Weighted clusters for the spin-1 bilinear-biquadratic model on a six-coordinated tetragonal net, J = (1, 0.6), b = −1

Spins 1 sit on an infinite six-coordinated tetragonal net. Its 3D cell has two sites (A1, A2), and A2(−1,0,0) is A2 shifted by (−1,0,0) cells. Each cell's six bonds form two symmetry classes:
class 1, J₁ = 1: A1–A2, A1–A2(−1,0,0), A1–A2(−1,−1,0), A1–A2(0,−1,−1) (making a connected net)
class 2, J₂ = 0.6: A1–A1(0,0,1), A2–A2(0,0,1) (making chains)
H = Σ J [Sᵢ·Sⱼ + b (Sᵢ·Sⱼ)²] counts each bond once, with b = −1 and ħ = 1. Bound the ground-state energy per site, e.

Bounds are rounded outwards (lower ones down, upper ones up). Unless stated otherwise, gaps and percentages come from the printed numbers.

Let c₁, c₂ be the means of ⟨S·S⟩ over each class and q₁, q₂ those of ⟨(S·S)²⟩ over each class. Then e = 2c₁ + 0.6 c₂ − 2q₁ − 0.6 q₂. One bond has S·S = −2, −1, 1 at total spin 0, 1, 2, with levels −6, −2, 0 in class 1; −3.6, −1.2, 0 in class 2. Term by term, e ≥ −2 × 6 − 3.6 = −15.6000.

Any state bounds e from above. These repeat a unit along the given cell vectors, perhaps with commuting or disjoint gates on top, so that interval arithmetic can evaluate them on the infinite lattice.
optimized unit | repeated by | e ≤
ten unentangled spins | (1,1,0) (1,0,−3) (1,−1,−1) | −6.8548
two 10-site clusters | (1,0,2) (1,0,−3) (0,2,1) | −7.1627
two 10-site clusters joined by six 3-site and one 2-site gate | (1,0,2) (1,0,−3) (0,2,1) | −7.3243

For Anderson's cluster bound, spread one cell's total couplings, 4 for c₁, 1.2 for c₂, −4 for q₁ and −1.2 for q₂, over the matching terms in a cluster, to make an operator W. Averaged over its symmetry copies, ⟨W⟩ = 2e in the ground state, so e ≥ λ/2 for its lowest eigenvalue λ. The weights can be tuned, and other terms added with weights that cancel over equivalent places, since neither changes that average. These are six of 36 clusters tried with tuned weights, each the best trade-off of bound and simplicity in its size range, except V, picked as a weaker contrast:
I, A1 with three of its six neighbours: A1, A1(0,0,−1), A1(0,0,1), A2(−1,−1,0)
II, a pentagon: A1, A2, A1(1,0,0), A2(0,−1,0), A1(0,0,1)
III, A1 with its six neighbours: A1, A1(0,0,1), A1(0,0,−1), A2, A2(−1,0,0), A2(−1,−1,0), A2(0,−1,−1)
IV, a square with four of its 16 neighbours: A1, A2, A2(0,0,1), A1(0,0,1), A1(1,0,0), A2(0,−1,0), A1(0,1,1), A2(−1,0,1)
V, a class-2 bond with six of its ten neighbours: A1, A1(0,0,1), A1(0,0,−1), A1(0,0,2), A2(−1,0,0), A2(0,0,1), A2(0,−1,−1), A2(−1,−1,1)
VI, a square with six of its 16 neighbours: A1, A2, A2(0,0,1), A1(0,0,1), A2(0,0,−1), A1(0,0,2), A1(1,0,0), A2(0,−1,0), A1(0,1,1), A2(−1,0,1)

The table has certified lower bounds on e, with the number of free weights in brackets. The gap is from a row's best bound to the best trial state's energy, relative to 3.8576, that state's depth below the infinite-temperature energy −52/15.
cluster | sites | bonds by class | equal weights | tuned weights | added pair terms | added four-site terms | gap | seconds
I | 4 | 1+2 | −12.9210 | −12.9210 (2) | none free | none free | 145% | <0.1
II | 5 | 4+1 | −9.7524 | −9.7056 (2) | −9.7034 (4) | none free | 62% | 0.1
III | 7 | 4+2 | −8.9274 | none free | none free | none free | 42% | <0.1
IV | 8 | 8+2 | −9.3818 | −8.5689 (4) | −8.5316 (8) | −8.5288 (14) | 31% | 0.9
V | 8 | 4+3 | −10.0548 | −10.0118 (2) | none free | none free | 70% | 0.4
VI | 10 | 8+4 | −8.9536 | −8.4311 (6) | −8.3322 (14) | not run | 26% | 11
On VI, tuned weights close 32% of the gap from −8.9536 and added pair terms 6.1%. The 7 sites of III beat the 8 of V by 1.0844.

Number the sites of VI from 1 to 10. Each row's terms share its weight evenly.
for | terms | equal weight | mean in a ground state of that W | tuned weight
c₁ | 1–2, 3–4 | 1 | −1.523 | 0.94
c₁ | 2–7, 2–9, 4–8, 4–10 | 2 | −0.462 | 1.8
c₁ | 7–8, 9–10 | 1 | −1.839 | 1.26
c₂ | 1–4, 2–3 | 0.6 | −0.435 | 1.25
c₂ | 2–5, 4–6 | 0.6 | −0.939 | −0.05
q₁ | 1–2, 3–4 | −1 | 3.118 | −1.24
q₁ | 2–7, 2–9, 4–8, 4–10 | −2 | 1.789 | −2.7
q₁ | 7–8, 9–10 | −1 | 3.672 | −0.06
q₂ | 1–4, 2–3 | −0.6 | 1.813 | −0.47
q₂ | 2–5, 4–6 | −0.6 | 2.235 | −0.73
Equal weights let q₁ be 1.789 on 2–7 but 3.672 on the equivalent 7–8. Tuning gives these two terms the weights −0.68 and −0.030, and both means become 2.433 in a mixture of the tuned W's lowest states. For total Sᶻ = 2, 3, 4, 5, 6, W's lowest levels are −16.8637, −16.8637, −16.8637, −16.5337, −15.8798, and no other sector goes below the least of them. With these rounded weights, interval Cholesky factorization proves W ≥ −16.8638, so e ≥ −8.4319. The table's −8.4311 comes from a separate certificate, with the weights tuned to seven decimals.

That optimum still tells apart operators that the lattice makes equivalent. Added terms equalize the sets (a), (b) and (c) in turn, each the best of up to four tried, using five of the eight further free weights.
set | added terms | mean just before its turn | weight
(a) | S·S on 1–5, 3–6 | 0.704 | 0.55
(a) | S·S on 1–8, 1–10, 3–7, 3–9 | 0.114 | 0.43
(a) | S·S on 2–4 | 0.131 | −0.98
(b) | S·S on 1–7, 1–9, 3–8, 3–10 | 0.403 | 0.85
(b) | S·S on 2–8, 2–10, 4–7, 4–9 | 0.303 | −0.85
(c) | (S·S)² on 1–5, 3–6 | 1.628 | 0.17
(c) | (S·S)² on 1–8, 1–10, 3–7, 3–9 | 1.484 | 0.44
(c) | (S·S)² on 2–4 | 1.373 | −0.61
The ten earlier weights are now 1.76, 2.02, 0.22, 0.73, 0.47, −1, −2.72, −0.28, −0.58, −0.62. With this rounding, W ≥ −16.6779, so e ≥ −8.3390, a gain of 0.0929. With unrounded weights, the three steps bring 52%, 20% and 28% of the gain. The table's −8.3322 comes from a separate certificate, with all 14 free weights tuned to seven decimals.

The best lower bound is the table's entry for VI with added pair terms, whose certificate isn't printed. So −8.3322 ≤ e ≤ −7.3243, which is 0.4695 to 1.4774 below the unentangled state's −6.8548. Diagonalizing 12 sites with periods (1,1,−2) (1,0,1) (1,−1,−2) gives an uncertified −7.4399.
uncertified mean | optimum of cluster VI | best trial state | difference × coefficient in e
c₁ | −1.0153 | −0.8759 | 0.2788
c₂ | −0.5994 | −0.7296 | −0.0781
q₁ | 2.4094 | 2.0199 | 0.7790
q₂ | 1.8717 | 1.8249 | 0.0281
The last column adds up to 1.0078, which differs from cluster VI's gap of 1.0079 owing to rounding.

Retuning cluster IV, without added terms, at other values of b gives these bounds, beside its uncertified means:
b | e ≥ | c₁ | c₂ | q₁ | q₂
−1.75 | −13.2048 | −0.88 | −0.83 | 2.42 | 2.37
−1.5 | −11.6457 | −0.90 | −0.87 | 2.40 | 2.35
−1.25 | −10.1000 | −0.93 | −0.91 | 2.37 | 2.35
−0.75 | −7.0580 | −0.97 | −1.02 | 2.29 | 2.34
−0.5 | −5.5767 | −1.00 | −1.09 | 2.23 | 2.32
0 | −2.7894 | −1.06 | −1.12 | 2.00 | 2.08
Used as a trial state at another b, the original ground state has energy e + (2q₁ + 0.6 q₂)(b + 1), which can't be below that row's bound. Since e ≤ −7.3243, b = 0 gives 2q₁ + 0.6 q₂ ≥ (−2.7894 + 7.3243)/1 ≥ 4.534 and b = −1.75 gives 2q₁ + 0.6 q₂ ≤ (−13.2048 + 7.3243)/(−0.75) ≤ 7.841.